Ground-state bootstrap of a chain of quartic oscillators

On the whole of ℝ³, with ħ = 1, H = 0.125p_x² + 0.5p_y² + 0.5p_z² + V and
  V = (x² + y² + z²) + (x⁴ + y⁴ + z⁴) + 3[(x² − y²)² + (y² − z²)²].
Bound the ground energy E₀ on both sides.

Bounds, including derived ones, are rounded outwards (lower ones down, upper ones up). Widths and growth factors come from the printed numbers, and keep two significant digits.

Expanded, V = 4x⁴ − 6x²y² + 7y⁴ − 6y²z² + 4z⁴ + x² + y² + z². The ground state is invariant under z → −z, y → −y and x → −x. The partial derivatives of V are
  V_x = 16x³ − 12xy² + 2x
  V_y = −12x²y + 28y³ − 12yz² + 2y
  V_z = −12y²z + 16z³ + 2z
Stationarity, ⟨[H, O]⟩ = 0, gives
  O = xp_x: ⟨p_x²⟩ = 64⟨x⁴⟩ − 48⟨x²y²⟩ + 8⟨x²⟩
  O = yp_y: ⟨p_y²⟩ = −12⟨x²y²⟩ + 28⟨y⁴⟩ − 12⟨y²z²⟩ + 2⟨y²⟩
  O = zp_z: ⟨p_z²⟩ = −12⟨y²z²⟩ + 16⟨z⁴⟩ + 2⟨z²⟩
So E₀ = ⟨ε⟩, with ε = 12x⁴ − 18x²y² + 21y⁴ − 18y²z² + 12z⁴ + 2x² + 2y² + 2z².

Every state has ⟨O†O⟩ ≥ 0, and the ground state also has ⟨O†[H, O]⟩ ≥ 0, as O cannot lower its energy. For O = ∂_x + W, with a polynomial W, these are ⟨P⟩ ≥ 0 and ⟨N⟩ ≥ 0, where
  P = 4xV_x + W² − W_x, N = ½V_xx − 2WV_x + 0.125W_x² + 0.5W_y² + 0.5W_z², and likewise in the other variables, with their own ⟨p²⟩ from above as the first term of P.

From below:
  O = ∂_x + 2.7x: P₁ = 64x⁴ − 48x²y² + 15.29x² − 2.7
  O = ∂_y + 1.9y: P₂ = −12x²y² + 28y⁴ − 12y²z² + 5.61y² − 1.9
  O = ∂_z + 1.8z: P₃ = −12y²z² + 16z⁴ + 5.24z² − 1.8
  ε − 0.125P₁ − 0.5P₂ − 0.5P₃ = 4x⁴ − 6x²y² + 7y⁴ − 6y²z² + 4z⁴ + 0.08875x² − 0.805y² − 0.62z² + 2.1875
This equals 2 + vᵀGv, where the positive pivots of G's Gaussian elimination show that it is a sum of squares:
  v = (z², y², x², 1), G = [4, −3, 0, −0.31; −3, 7, −3, −0.4025; 0, −3, 4, 0.044375; −0.31, −0.4025, 0.044375, 0.1875], pivots ≈ 4.0, 4.8, 2.1, 0.018
Hence E₀ ≥ 2.

From above:
  O = ∂_x + 8x: N₄ = −256x⁴ + 192x²y² − 8x² − 6y² + 9
  O = ∂_y + 6y: N₅ = 144x²y² − 336y⁴ + 144y²z² − 6x² + 18y² − 6z² + 19
  O = ∂_z + 4.7z: N₆ = 112.8y²z² − 150.4z⁴ − 6y² + 5.2z² + 12.045
  −ε − 0.08N₄ − 0.1N₅ − 0.13N₆ = 8.48x⁴ − 11.76x²y² + 12.6y⁴ − 11.064y²z² + 7.552z⁴ − 0.76x² − 2.54y² − 2.076z² − 4.18585
This equals −5.6 + vᵀGv:
  v = (z², y², x², 1), G = [7.552, −5.532, 0, −1.038; −5.532, 12.6, −5.88, −1.27; 0, −5.88, 8.48, −0.38; −1.038, −1.27, −0.38, 1.41415], pivots ≈ 7.6, 8.5, 4.4, 0.077
Hence E₀ ≤ 5.6.

Give weight 1 to x, y and z and weight 2 to each momentum. Both conditions, for all O up to a total weight, and stationarity, for products of two such O, form a semidefinite program in the moments. Its least and greatest ⟨H⟩ bound E₀, and its duals are checked exactly. The width between the bounds is relative to the zero-point energy, E₀ − min V ≈ 2.92.

constraints | free moments | lower | upper | width | seconds
⟨V⟩ with position moments only | 9 | 0 | none | — | 0.04
weight 2, without ⟨O†[H, O]⟩ ≥ 0 | 9 | 2.01 | none | — | 0.06
weight 2 (13 operators) | 9 | 2.01 | 5.52 | 1.2 | 0.09
weight 3 (32 operators) | 22 | 2.913 | 3.05 | 0.047 | 0.1
weight 4 (71 operators) | 43 | 2.92467 | 2.9278 | 0.0011 | 0.5
weight 5 (140 operators) | 81 | 2.9248535 | 2.924871 | 6.0×10⁻⁶ | 2
weight 6 (259 operators) | 137 | 2.92485558 | 2.92485571 | 4.5×10⁻⁸ | 22

Trial states give E₀ ≤ 2.936 (Hartree product) and E₀ ≤ 2.92485562 (24 oscillator states a variable). The bootstrap's upper bound passes the first at weight 4.

With constraints left out at weight 4, each bound's distance from the opposite end of the best interval, [2.92485558, 2.92485562], grows by the factor in brackets:

restriction | lower | upper
no product of two momenta | 2.9236 (×6.8) | 2.9286 (×1.3)
no O above weight 2 mixes variables | 2.857 (×370) | 3.14 (×73)
no O of weight 4 acts on x | 2.9223 (×14) | 2.955 (×10)
no O of weight 4 acts on y | 2.9181 (×36) | 2.999 (×25)
no O of weight 4 acts on z | 2.9198 (×27) | 2.979 (×18)

The same constraints bound other means. The further columns are uncertified.

mean of | certified at weight 4 | a loose optimum at weight 2, without ⟨O†[H, O]⟩ ≥ 0 | Hartree product state
x² | [0.11398, 0.11451] | 0.1842 | 0.11
y² | [0.15917, 0.16009] | 0.26 | 0.16
z² | [0.18102, 0.18177] | 0.28 | 0.18
x²y² | [0.01943, 0.01969] | 0.048 | 0.018
y²z² | [0.03119, 0.03158] | 0.071 | 0.028
x²z² | [0.02072, 0.02104] | 0.051 | 0.020
x⁴ | [0.03537, 0.03551] | 0.03393 | 0.035
p_x² | [2.2407, 2.2452] | 1.36 | 2.26

The loose optimum has ⟨x⁴⟩/⟨x²⟩² = 1.00, as if |x| took a single value, while the true ratio is in [2.697, 2.734]. The covariance of x² and y² is in [0.00109, 0.00155], so they are correlated. The harmonic approximation min V + ½Σω, with min V ≈ 0 and ω ≈ 0.71, 1.41, 1.41, gives 1.765, which is provably too low.